The curvature of the energy in N for hard-core bosons on a graph of five sites and six bonds

The bonds ⟨ij⟩ are 1–2, 1–3, 2–3, 2–4, 3–4, 3–5. N bosons, at most one to a site, have H = Σ [V nᵢnⱼ − t(bᵢ†bⱼ + bⱼ†bᵢ)]. With E(N) the lowest eigenvalue, is G = E(N + 1) + E(N − 1) − 2E(N) positive?
  (a) N = 2; t = 1; V = −1
  (b) N = 2; t = 1; V = −4 on 1–2, 2–3, 2–4 and 8 elsewhere

Bounds are rounded outwards (lower ones down, upper ones up). Percentages come from the rounded numbers as printed.

(a) Take N = 1. No off-diagonal element is positive, so by Perron–Frobenius some ground state is nonnegative and has every symmetry. Up to the site permutation (1 4), the amplitudes (with their weights) are ψ₁ on 10000 (2), ψ₂ on 01000 (1), ψ₃ on 00100 (1), ψ₄ on 00001 (1). The weight w counts the configurations that share an amplitude. H is symmetric for the squared norm Σ wψ², and ⟨H⟩ = Σ wψ(Hψ)/Σ wψ². On the amplitudes, H acts as
  (Hψ)₁ = −ψ₂ − ψ₃
  (Hψ)₂ = −2ψ₁ − ψ₃
  (Hψ)₃ = −2ψ₁ − ψ₂ − ψ₄
  (Hψ)₄ = −ψ₃
For any positive ψ, the lowest level is a weighted average of the entry-by-entry ratios Hψ/ψ, as the overlap of ψ with that nonnegative ground state shows. So the least ratio is a lower bound (Barta), while ⟨H⟩ is an upper bound. ψ = (26, 33, 37, 14) gives Hψ = (−70, −89, −99, −37), with ratios of about −2.69, −2.70, −2.68, −2.64. The least gives E(1) ≥ −89/33 ≥ −2.6970, and ⟨H⟩ = (−3640 − 2937 − 3663 − 518)/(1352 + 1089 + 1369 + 196) = −5379/2003 ≤ −2.6854.

Take N = 2. The amplitudes (with their weights) are ψ₁ on 11000 (2), ψ₂ on 10100 (2), ψ₃ on 10010 (1), ψ₄ on 10001 (2), ψ₅ on 01100 (1), ψ₆ on 01001 (1), ψ₇ on 00101 (1). Now
  (Hψ)₁ = −ψ₁ − ψ₂ − ψ₃ − ψ₅
  (Hψ)₂ = −ψ₁ − ψ₂ − ψ₃ − ψ₄ − ψ₅
  (Hψ)₃ = −2ψ₁ − 2ψ₂
  (Hψ)₄ = −ψ₂ − ψ₆ − ψ₇
  (Hψ)₅ = −2ψ₁ − 2ψ₂ − ψ₅ − ψ₆
  (Hψ)₆ = −2ψ₄ − ψ₅ − ψ₇
  (Hψ)₇ = −2ψ₄ − ψ₆ − ψ₇
ψ = (17, 19, 16, 9, 24, 12, 9) gives Hψ = (−76, −85, −72, −40, −108, −51, −39), with ratios of about −4.47, −4.47, −4.5, −4.44, −4.5, −4.25, −4.33. The least gives E(2) ≥ −9/2 = −4.5, and ⟨H⟩ = (−2584 − 3230 − 1152 − 720 − 2592 − 612 − 351)/(578 + 722 + 256 + 162 + 576 + 144 + 81) ≤ −4.4624.

Take N = 3. The amplitudes (with their weights) are ψ₁ on 11100 (2), ψ₂ on 11010 (1), ψ₃ on 11001 (2), ψ₄ on 10110 (1), ψ₅ on 10101 (2), ψ₆ on 10011 (1), ψ₇ on 01101 (1). Now
  (Hψ)₁ = −3ψ₁ − ψ₂ − ψ₃ − ψ₄
  (Hψ)₂ = −2ψ₁ − 2ψ₂ − ψ₄
  (Hψ)₃ = −ψ₁ − ψ₃ − ψ₅ − ψ₆ − ψ₇
  (Hψ)₄ = −2ψ₁ − ψ₂ − 2ψ₄ − ψ₆
  (Hψ)₅ = −ψ₃ − 2ψ₅ − ψ₆ − ψ₇
  (Hψ)₆ = −2ψ₃ − ψ₄ − 2ψ₅
  (Hψ)₇ = −2ψ₃ − 2ψ₅ − 2ψ₇
ψ = (35, 30, 23, 35, 20, 22, 25) gives Hψ = (−193, −165, −125, −192, −110, −121, −136), with ratios of about −5.51, −5.5, −5.43, −5.49, −5.5, −5.5, −5.44. The least gives E(3) ≥ −193/35 ≥ −5.5143, and ⟨H⟩ = (−13510 − 4950 − 5750 − 6720 − 4400 − 2662 − 3400)/(2450 + 900 + 1058 + 1225 + 800 + 484 + 625) ≤ −5.4881.

Hence G ≥ −5.5143 − 2.697 − 2·(−4.4624) = 0.7135 and G ≤ −5.4881 − 2.6854 − 2·(−4.5) = 0.8265, a range of 15% of the uncertified numerical value 0.754. So G > 0, and at any chemical potential μ strictly between −1.7654 and −1.0519, E − μN is lower at N = 2 than at 1 or 3.

(b) Take N = 1. Up to the site permutation (1 4), the amplitudes (with their weights) are ψ₁ on 10000 (2), ψ₂ on 01000 (1), ψ₃ on 00100 (1), ψ₄ on 00001 (1). Now
  (Hψ)₁ = −ψ₂ − ψ₃
  (Hψ)₂ = −2ψ₁ − ψ₃
  (Hψ)₃ = −2ψ₁ − ψ₂ − ψ₄
  (Hψ)₄ = −ψ₃
ψ = (26, 33, 37, 14) gives Hψ = (−70, −89, −99, −37), with ratios of about −2.69, −2.70, −2.68, −2.64. The least gives E(1) ≥ −89/33 ≥ −2.6970, and ⟨H⟩ = (−3640 − 2937 − 3663 − 518)/(1352 + 1089 + 1369 + 196) = −5379/2003 ≤ −2.6854.

Take N = 2. The amplitudes (with their weights) are ψ₁ on 11000 (2), ψ₂ on 10100 (2), ψ₃ on 10010 (1), ψ₄ on 10001 (2), ψ₅ on 01100 (1), ψ₆ on 01001 (1), ψ₇ on 00101 (1). Now
  (Hψ)₁ = −4ψ₁ − ψ₂ − ψ₃ − ψ₅
  (Hψ)₂ = −ψ₁ + 8ψ₂ − ψ₃ − ψ₄ − ψ₅
  (Hψ)₃ = −2ψ₁ − 2ψ₂
  (Hψ)₄ = −ψ₂ − ψ₆ − ψ₇
  (Hψ)₅ = −2ψ₁ − 2ψ₂ − 4ψ₅ − ψ₆
  (Hψ)₆ = −2ψ₄ − ψ₅ − ψ₇
  (Hψ)₇ = −2ψ₄ − ψ₆ + 8ψ₇
ψ = (14, 3, 6, 2, 19, 4, 1) gives Hψ = (−84, −17, −34, −8, −114, −24, 0), with ratios of about −6, −5.67, −5.67, −4, −6, −6, 0. The least gives E(2) ≥ −6, and ⟨H⟩ = (−2352 − 102 − 204 − 32 − 2166 − 96)/(392 + 18 + 36 + 8 + 361 + 16 + 1) = −619/104 ≤ −5.9519.

Take N = 3. The amplitudes (with their weights) are ψ₁ on 11100 (2), ψ₂ on 11010 (1), ψ₃ on 11001 (2), ψ₄ on 10110 (1), ψ₅ on 10101 (2), ψ₆ on 10011 (1), ψ₇ on 01101 (1). Now
  (Hψ)₁ = −ψ₂ − ψ₃ − ψ₄
  (Hψ)₂ = −2ψ₁ − 8ψ₂ − ψ₄
  (Hψ)₃ = −ψ₁ − 4ψ₃ − ψ₅ − ψ₆ − ψ₇
  (Hψ)₄ = −2ψ₁ − ψ₂ + 16ψ₄ − ψ₆
  (Hψ)₅ = −ψ₃ + 16ψ₅ − ψ₆ − ψ₇
  (Hψ)₆ = −2ψ₃ − ψ₄ − 2ψ₅
  (Hψ)₇ = −2ψ₃ − 2ψ₅ + 4ψ₇
ψ = (5, 37, 2, 2, 1, 1, 1) gives Hψ = (−41, −308, −16, −16, 12, −8, −2), with ratios of about −8.2, −8.32, −8, −8, 12, −8, −2. The least gives E(3) ≥ −308/37 ≥ −8.3244, and ⟨H⟩ = (−410 − 11396 − 64 − 32 + 24 − 8 − 2)/(50 + 1369 + 8 + 4 + 2 + 1 + 1) ≤ −8.2843.

Hence G ≥ −8.3244 − 2.697 − 2·(−5.9519) = 0.8824 and G ≤ −8.2843 − 2.6854 − 2·(−6) = 1.0303, a range of 16% of the numerical value 0.930. So G > 0, and at any chemical potential μ strictly between −3.2549 and −2.3725, E − μN is lower at N = 2 than at 1 or 3.